A quadrilateral in the magnetic field B = 8

The vertices are (1, 0), (3, 1), (2, 2) and (0, 1). Bound the lowest eigenvalue λ₁ of the continuum (−i∇ − A)², with curl A = B and hard walls.

Bounds, including that on |A|, are rounded outwards (lower ones down, upper ones up). Percentages come from the printed bounds.

The flux is 8×3/2π = 3.82 quanta. Take A = B(0.2x − 0.7y + 0.4, 0.3x − 0.2y − 0.3).

corner | A/B | squared
(1, 0) | (0.6, 0) | 0.36
(3, 1) | (0.3, 0.4) | 0.25
(2, 2) | (−0.6, −0.1) | 0.37
(0, 1) | (−0.3, −0.5) | 0.34

So |A| ≤ 0.609B, and by the triangle inequality no √λₙ moves faster than 0.609 per unit of B. If the bound so carried for level n exceeds Ritz value n − 1, Lehmann–Goerisch restores tight lower bounds below n. Each step thus spends at least one level. At B = 0, where Lehmann–Goerisch starts the chain from Liu's bound on a higher level, 7.5465 ≤ λ₁ ≤ 7.5466. Each row carries one bound to the next field, checks it against the Ritz value below it, and encloses λ₁ there.

at the old B | new B | carried bound | Ritz | λ₁
λ₂₅ ≥ 128.6 | 0.05 | (√128.6 − 0.03045)² ≥ 127.9 | λ₂₄ ≤ 124.4 | 7.546 to 7.547
λ₂₃ ≥ 120.5 | 0.3 | (√120.5 − 0.15225)² ≥ 117.1 | λ₂₂ ≤ 113.1 | 7.550 to 7.551
λ₂₂ ≥ 112.0 | 0.4 | (√112.0 − 0.0609)² ≥ 110.7 | λ₂₁ ≤ 108.1 | 7.553 to 7.554
λ₂₁ ≥ 107.0 | 0.5 | (√107.0 − 0.0609)² ≥ 105.7 | λ₂₀ ≤ 104.0 | 7.556 to 7.557
λ₂₀ ≥ 103.0 | 0.55 | (√103.0 − 0.03045)² ≥ 102.3 | λ₁₉ ≤ 101.4 | 7.559 to 7.560
λ₁₉ ≥ 99.36 | 0.75 | (√99.36 − 0.1218)² ≥ 96.94 | λ₁₈ ≤ 95.37 | 7.570 to 7.571
λ₁₈ ≥ 94.52 | 0.95 | (√94.52 − 0.1218)² ≥ 92.16 | λ₁₇ ≤ 90.65 | 7.584 to 7.585
λ₁₇ ≥ 90.07 | 1.05 | (√90.07 − 0.0609)² ≥ 88.91 | λ₁₆ ≤ 87.67 | 7.592 to 7.593
λ₁₆ ≥ 86.86 | 1.25 | (√86.86 − 0.1218)² ≥ 84.60 | λ₁₅ ≤ 83.83 | 7.611 to 7.612
λ₁₅ ≥ 83.33 | 1.55 | (√83.33 − 0.1827)² ≥ 80.02 | λ₁₄ ≤ 79.26 | 7.646 to 7.647
λ₁₄ ≥ 78.78 | 2.25 | (√78.78 − 0.4263)² ≥ 71.39 | λ₁₃ ≤ 70.64 | 7.757 to 7.758
λ₁₃ ≥ 70.36 | 2.9 | (√70.36 − 0.39585)² ≥ 63.87 | λ₁₂ ≤ 63.55 | 7.895 to 7.896
λ₁₂ ≥ 63.06 | 3.1 | (√63.06 − 0.1218)² ≥ 61.14 | λ₁₁ ≤ 60.52 | 7.945 to 7.946
λ₁₁ ≥ 60.36 | 3.2 | (√60.36 − 0.0609)² ≥ 59.41 | λ₁₀ ≤ 59.16 | 7.971 to 7.972
λ₁₀ ≥ 58.82 | 3.75 | (√58.82 − 0.33495)² ≥ 53.79 | λ₉ ≤ 53.42 | 8.127 to 8.128
λ₉ ≥ 53.33 | 4.65 | (√53.33 − 0.5481)² ≥ 45.62 | λ₈ ≤ 45.27 | 8.434 to 8.435
λ₇ ≥ 44.54 | 5.9 | (√44.54 − 0.76125)² ≥ 34.95 | λ₆ ≤ 34.71 | 8.960 to 8.962
λ₆ ≥ 34.65 | 6.35 | (√34.65 − 0.27405)² ≥ 31.49 | λ₅ ≤ 31.05 | 9.177 to 9.178
λ₅ ≥ 31.03 | 6.8 | (√31.03 − 0.27405)² ≥ 28.05 | λ₄ ≤ 27.65 | 9.407 to 9.408
λ₄ ≥ 27.63 | 8 | (√27.63 − 0.7308)² ≥ 20.48 | λ₃ ≤ 19.54 | 10.0856 to 10.0857

After 20 steps with 561 quintic functions (5.6 s), 10.0856 ≤ λ₁ ≤ 10.0857, a width of 0.0039% of the magnetic shift, which is about 10.0857 − 7.5465 = 2.5392. Also 13.69 ≤ λ₂ ≤ 13.70 and 19.53 ≤ λ₃ ≤ 19.54. The Landau bound λ₁ ≥ B reaches 79% of λ₁, and the diamagnetic bound, which is the field-free 7.5465, reaches 75%. Uncertified, the field-free state has the position covariance C ≈ [0.143, 0.0367; 0.0367, 0.0742], so its shift B² det C/tr C ≈ 2.73 in the best linear gauge is 1.08 times the true one.